A rational local energy for a quartic-plus-octic potential in three dimensions

(a) A particle in three dimensions has H = −∇² + V with V = 2r⁸ + 4r⁴ (ħ²/2m = 1). E₀ is its lowest energy with angular momentum ℓ = 1. Bound E₀ by Barta's inequality, with a polynomial factor in the positive function, and by a trial state.
(b) As in (a), with V = 2r⁸ + 9r⁴.

Bounds are rounded outwards (lower ones down, upper ones up). Gaps and percentages come from the rounded numbers as printed.

(a) Writing ψ = rYf(r), with Y a spherical harmonic, makes f a radial function in 5 dimensions, with ∇²f = f″ + 4f′/r and weight r⁴.

If f > 0 and U = Hf/f, the energy of any gf is ∫f²(g′² + Ug²) with the same weight, so E₀ ≥ inf U.

Take f = φ = e^(−3r²/2). Then
  f′/φ = −3r
  ∇²f/φ = 9r² − 15
  U = 2r⁸ + 4r⁴ − 9r² + 15
  U − 89/8 = 2r⁸ + 4r⁴ − 9r² + 31/8 = 2(r⁴ − 1/2)² + 6(r² − 3/4)² ≥ 0
so E₀ ≥ 89/8 > 11.12.

Take f = (1 + r²)φ with φ = e^(−9r²/4). Then
  f′/φ = −9r³/2 − 5r/2
  ∇²f/φ = 81r⁴/4 − 81r²/4 − 25/2
  U = (2r¹⁰ + 2r⁸ + 4r⁶ − 65r⁴/4 + 81r²/4 + 25/2)/(1 + r²)
  (r² + 1)(U − 193/16) = 2r¹⁰ + 2r⁸ + 4r⁶ − 65r⁴/4 + 131r²/16 + 7/16 = (r² − 7/8)²(2r⁶ + 1872r⁴/343 + 12r² + 4/7) + 29r⁸/686 + 31r⁶/1568 ≥ 0
so E₀ ≥ 193/16 > 12.06.

Take f = (1 + 7r²/5 + 8r⁴/5)φ with φ = e^(−3r²). Then
  f′/φ = −48r⁵/5 − 2r³ − 16r/5
  ∇²f/φ = 288r⁶/5 − 372r⁴/5 + 26r²/5 − 16
  U = (16r¹²/5 + 14r¹⁰/5 + 42r⁸/5 − 52r⁶ + 392r⁴/5 − 26r²/5 + 16)/(1 + 7r²/5 + 8r⁴/5)
  (8r⁴ + 7r² + 5)(U − 77/6) = 16r¹² + 14r¹⁰ + 42r⁸ − 260r⁶ + 868r⁴/3 − 695r²/6 + 95/6 = (r² − 1/3)²[(r² − 1)²(16r⁴ + 170r²/3 + 26) + 128(r² − 775/864)² + 431/5832] + 4(r² − 259/432)² + 287/5184 ≥ 0
so E₀ ≥ 77/6 > 12.83.

Upper bound. The mean energy of any trial state is at least E₀. The state f = e^(−ar²/2) has ⟨rⁿ⁺²⟩/⟨rⁿ⟩ = (n + 5)/(2a), and kinetic energy 5a/2. So ⟨H⟩ = 5a/2 + 3465/(8a⁴) + 35/a², which has a minimum near a = 4.10, and a = 4 gives E₀ ≤ 10 + 3465/2048 + 35/16 = 28425/2048 < 13.88.

A more flexible state does better. Take f = (1 + 4r²)φ with φ = e^(−3r²), so that f′/φ = 2r − 24r³. Averaging over the normalized φ², ⟨rⁿ⁺²⟩/⟨rⁿ⟩ = (n + 5)/12, so ⟨r²⟩ = 5/12, ⟨r⁴⟩ = 35/144, ⟨r⁶⟩ = 35/192, ⟨r⁸⟩ = 385/2304, ⟨r¹⁰⟩ = 5005/27648 and ⟨r¹²⟩ = 25025/110592. Then
  norm = ⟨16r⁴ + 8r² + 1⟩ = 35/9 + 10/3 + 1 = 74/9
  kinetic = ⟨576r⁶ − 96r⁴ + 4r²⟩ = 105 − 70/3 + 5/3 = 250/3
  potential = ⟨32r¹² + 16r¹⁰ + 66r⁸ + 32r⁶ + 4r⁴⟩ = 25025/3456 + 5005/1728 + 4235/384 + 35/6 + 35/36 = 48335/1728
and E₀ ≤ (250/3 + 48335/1728)/(74/9) < 13.54.

So 12.83 ≤ E₀ ≤ 13.54, a gap of 5.3% of the height above the bottom of the well. Numerically (uncertified) E₀ ≈ 13.403. On the same scale the lower bounds 11.12, 12.06 and 12.83 miss it by 17%, 10% and 4.3%, and the upper bounds 13.88 and 13.54 by 3.6% and 1.0%.

(b) Take f = φ = e^(−2r²). Then
  f′/φ = −4r
  ∇²f/φ = 16r² − 20
  U = 2r⁸ + 9r⁴ − 16r² + 20
  U − 342/25 = 2r⁸ + 9r⁴ − 16r² + 158/25 = 2(r⁴ − 1/2)² + 11(r² − 8/11)² + 1/550 ≥ 0
so E₀ ≥ 342/25 = 13.68.

Take f = (1 + r²)φ with φ = e^(−5r²/2). Then
  f′/φ = −5r³ − 3r
  ∇²f/φ = 25r⁴ − 20r² − 15
  U = (2r¹⁰ + 2r⁸ + 9r⁶ − 16r⁴ + 20r² + 15)/(1 + r²)
  (r² + 1)(U − 44/3) = 2r¹⁰ + 2r⁸ + 9r⁶ − 16r⁴ + 16r²/3 + 1/3 = (r² − 2/3)²(2r⁶ + 14r⁴/3 + 57r²/4 + 3/4) + r⁶/12 + 19r⁴/108 ≥ 0
so E₀ ≥ 44/3 > 14.66.

Take f = (1 + 5r²/3 + 2r⁴)φ with φ = e^(−7r²/2). Then
  f′/φ = −14r⁵ − 11r³/3 − 11r/3
  ∇²f/φ = 98r⁶ − 301r⁴/3 − 55/3
  U = (4r¹² + 10r¹⁰/3 + 20r⁸ − 83r⁶ + 328r⁴/3 + 55/3)/(1 + 5r²/3 + 2r⁴)
  (6r⁴ + 5r² + 3)(U − 123/8) = 12r¹² + 10r¹⁰ + 60r⁸ − 249r⁶ + 943r⁴/4 − 615r²/8 + 71/8 = (r² − 1/4)²[(r² − 1)²(12r⁴ + 40r² + 14985/158) + (12769/316)(r² − 373/452)²] + (r² − 139/128)² + 791/16384 ≥ 0
so E₀ ≥ 123/8 > 15.37.

Upper bound. The state f = e^(−ar²/2) has ⟨rⁿ⁺²⟩/⟨rⁿ⟩ = (n + 5)/(2a), and kinetic energy 5a/2. So ⟨H⟩ = 5a/2 + 3465/(8a⁴) + 315/(4a²), which has a minimum near a = 4.58, and a = 5 gives E₀ ≤ 25/2 + 693/1000 + 63/20 = 16343/1000 < 16.35.

A more flexible state does better. Take f = (1 + 2r²)φ with φ = e^(−3r²), so that f′/φ = −12r³ − 2r. Averaging over the normalized φ², ⟨rⁿ⁺²⟩/⟨rⁿ⟩ = (n + 5)/12, so ⟨r²⟩ = 5/12, ⟨r⁴⟩ = 35/144, ⟨r⁶⟩ = 35/192, ⟨r⁸⟩ = 385/2304, ⟨r¹⁰⟩ = 5005/27648 and ⟨r¹²⟩ = 25025/110592. Then
  norm = ⟨4r⁴ + 4r² + 1⟩ = 35/36 + 5/3 + 1 = 131/36
  kinetic = ⟨144r⁶ + 48r⁴ + 4r²⟩ = 105/4 + 35/3 + 5/3 = 475/12
  potential = ⟨8r¹² + 8r¹⁰ + 38r⁸ + 36r⁶ + 9r⁴⟩ = 25025/13824 + 5005/3456 + 7315/1152 + 105/16 + 35/16 = 84595/4608
and E₀ ≤ (475/12 + 84595/4608)/(131/36) < 15.93.

So 15.37 ≤ E₀ ≤ 15.93, a gap of 3.5% of the height above the bottom of the well. Numerically (uncertified) E₀ ≈ 15.847. On the same scale the lower bounds 13.68, 14.66 and 15.37 miss it by 14%, 7.5% and 3.0%, and the upper bounds 16.35 and 15.93 by 3.2% and 0.52%.